Consistent marginals for a spin-½ Heisenberg strip with three sites, one triangle and two squares per cell

Each cell n ∈ ℤ has spins aₙ, bₙ and cₙ of length ½ (ħ = 1), and

H = Σₙ [aₙ·bₙ + 0.5 (aₙ·cₙ + aₙ·bₙ₊₁ + bₙ·aₙ₊₁ + cₙ·aₙ₊₂) + bₙ·cₙ].

Bound the ground-state energy per cell, e, by requiring a cluster's density matrix to look translation invariant.

Gaps and percentages come from the printed, rounded numbers, unless stated otherwise.

On the consecutive sites c₁, a₂, b₂, c₂, a₃, b₃ (written c₁…b₃), sharing each term equally among its copies gives

K = (1/2) (a₂·b₂ + a₃·b₃ + a₂·c₂ + a₂·b₃ + b₂·a₃ + c₁·a₃) + b₂·c₂,

whose translates add up to H. The sectors of K begin at −1.59422 for total spin 0 (5 multiplets), −1.269 for 1 (9), −0.470 for 2 (5) and 1 for 3 (1). So e ≥ −1.5943 (bounds are verified and rounded outwards). Averaged over translations, the true state has the same reduced density matrix (marginal) on c₁a₂b₂ and c₂a₃b₃, and minimizing ⟨K⟩ under that condition raises the bound to −1.5. To see what matters, each row below requires one more operator to have the same mean on all its copies in the cluster. Each was picked for its gain and simplicity, from up to 13 tried at that step.

operator | copies' means in the previous optimal density matrix | e ≥ | part of the full gain so far
cₙ·aₙ₊₁ | −0.23, 0.13 | −1.5 | 100%

The multipliers of these conditions add terms that cancel between translates. Rounded, they give the certificate

K′ = 0.5 a₂·b₂ + 0.5 a₃·b₃ + 0.5 a₂·c₂ + 0.5 a₂·b₃ + b₂·c₂ + 0.5 b₂·a₃ + 0.5 c₁·a₃ − 0.5 c₁·a₂ + 0.5 c₂·a₃.

The sectors of K′ begin at −1.5 for total spin 0, −1.309 for 1, −0.5 for 2 and 1 for 3. So e ≥ −1.5.

On a₁…a₃, equal shares give −1.342, and equal marginals on a₁…a₂ and a₂…a₃ give −1.232.

operator | copies' means in the previous optimal density matrix | e ≥ | part of the full gain so far | lost if only this row is dropped (from unrounded values)
bₙ·aₙ₊₁ | −0.43, −0.05 | −1.287 | 50% | 4%
bₙ·cₙ | −0.04, −0.45 | −1.253 | 81% | 0.3%
(aₙ·bₙ)(cₙ·aₙ₊₁) | 0.14, −0.02 | −1.245 | 88% | 11%
aₙ·cₙ | 0.102, 0.137 | −1.243 | 90% | 3%
aₙ·bₙ | −0.602, −0.582 | −1.241 | 92% | 4%
(aₙ·cₙ)(bₙ·aₙ₊₁) | 0.014, 0.040 | −1.239 | 94% | 6%
aₙ·aₙ₊₁ | 0.131, 0.074 | −1.234 | 98% | 5%

Rounded, the multipliers of these conditions give

K″ = 0.25 a₁·b₁ + 0.75 a₂·b₂ + 0.05 a₁·c₁ + 0.45 a₂·c₂ + 0.5 a₁·b₂ + 0.45 b₁·c₁ + 0.55 b₂·c₂ + 0.1 b₁·a₂ + 0.4 b₂·a₃ + 0.5 c₁·a₃ + 0.25 (a₁·b₁)(c₁·a₂) − 0.25 (a₂·b₂)(c₂·a₃) − 0.35 (a₁·c₁)(b₁·a₂) + 0.35 (a₂·c₂)(b₂·a₃) + 0.2 a₁·a₂ − 0.2 a₂·a₃.

The sectors of K″ begin at −1.2372 for total spin ½, −1.146 for 3/2, −0.427 for 5/2 and 1 for 7/2. So e ≥ −1.238. The last row's −1.234 uses the multipliers before rounding, and the full −1.232 uses all the conditions, in separate certificates.

Matrix-product states of bond dimension χ give e ≤ −0.954 (χ = 2), −1.019 (χ = 4), −1.062 (χ = 8), −1.075 (χ = 16) and −1.080 (χ = 32). The best product state found has −0.643, so the correlation energy is about 0.437. The table's three lower bounds impose no condition, equal means for the terms of H, and equal marginals. The gap from the third to −1.080 is given relative to the correlation energy.

best cluster tried of each length | states | no condition | terms of H | marginals | gap | time
c₁…b₃ | 64 | −1.5943 | −1.574 | −1.5 | 96% | 0.08 s
a₁…a₃ | 128 | −1.342 | −1.248 | −1.232 | 35% | 0.1 s
c₁…a₄ | 256 | −1.277 | −1.207 | −1.161 | 19% | 0.07 s
c₁…b₄ | 512 | −1.296 | −1.173 | −1.129 | 11% | 0.1 s
c₁…c₄ | 1024 | −1.257 | −1.161 | −1.115 | 8.0% | 0.3 s
b₁…c₄ | 2048 | −1.226 | −1.142 | −1.104 | 5.5% | 1 s
a₁…c₄ | 4096 | −1.256 | −1.130 | −1.101 | 4.8% | 11 s

Hence −1.101 ≤ e ≤ −1.080. The lower bound comes from the marginals on a₁…c₄, by a separate certificate that is not printed. On a₁…c₄, operators outside H close 58% of the gap left at −1.130.

uncertified mean | optimum on 6 spins | on 12 | trial state
aₙ·bₙ | 0.000 | −0.418 | −0.433
aₙ·cₙ | 0.000 | 0.163 | 0.165
aₙ·bₙ₊₁ | −0.750 | −0.163 | −0.155
bₙ·cₙ | −0.750 | −0.444 | −0.427
bₙ·aₙ₊₁ | 0.000 | −0.081 | −0.097
cₙ·aₙ₊₂ | −0.750 | −0.396 | −0.354
cₙ·aₙ₊₁ | 0.000 | −0.010 | −0.007

The optimum has entropy under 0.01 bits on c₁…b₃ but 3.00 on c₁a₂b₂, a drop that no translation-invariant state can have. On a₁…c₄ the drop is 0.66 bits.

With coefficient g on O = aₙ·cₙ + aₙ·bₙ₊₁ + bₙ·aₙ₊₁ + cₙ·aₙ₊₂, equal marginals within c₁…c₄ and freshly optimized trial states with χ ≤ 16 give:

g | e ≥ | e ≤ | product state | gap | ⟨O⟩ at the optimum | in the trial state
0.25 | −1.033 | −1.008 | −0.547 | 5.4% | −0.189 | −0.133
0.5 | −1.115 | −1.075 | −0.643 | 9.3% | −0.660 | −0.427
0.75 | −1.372 | −1.283 | −0.833 | 20% | −1.253 | −1.239
1 | −1.705 | −1.606 | −1.063 | 18% | −1.384 | −1.336
1.5 | −2.418 | −2.294 | −1.542 | 16% | −1.451 | −1.403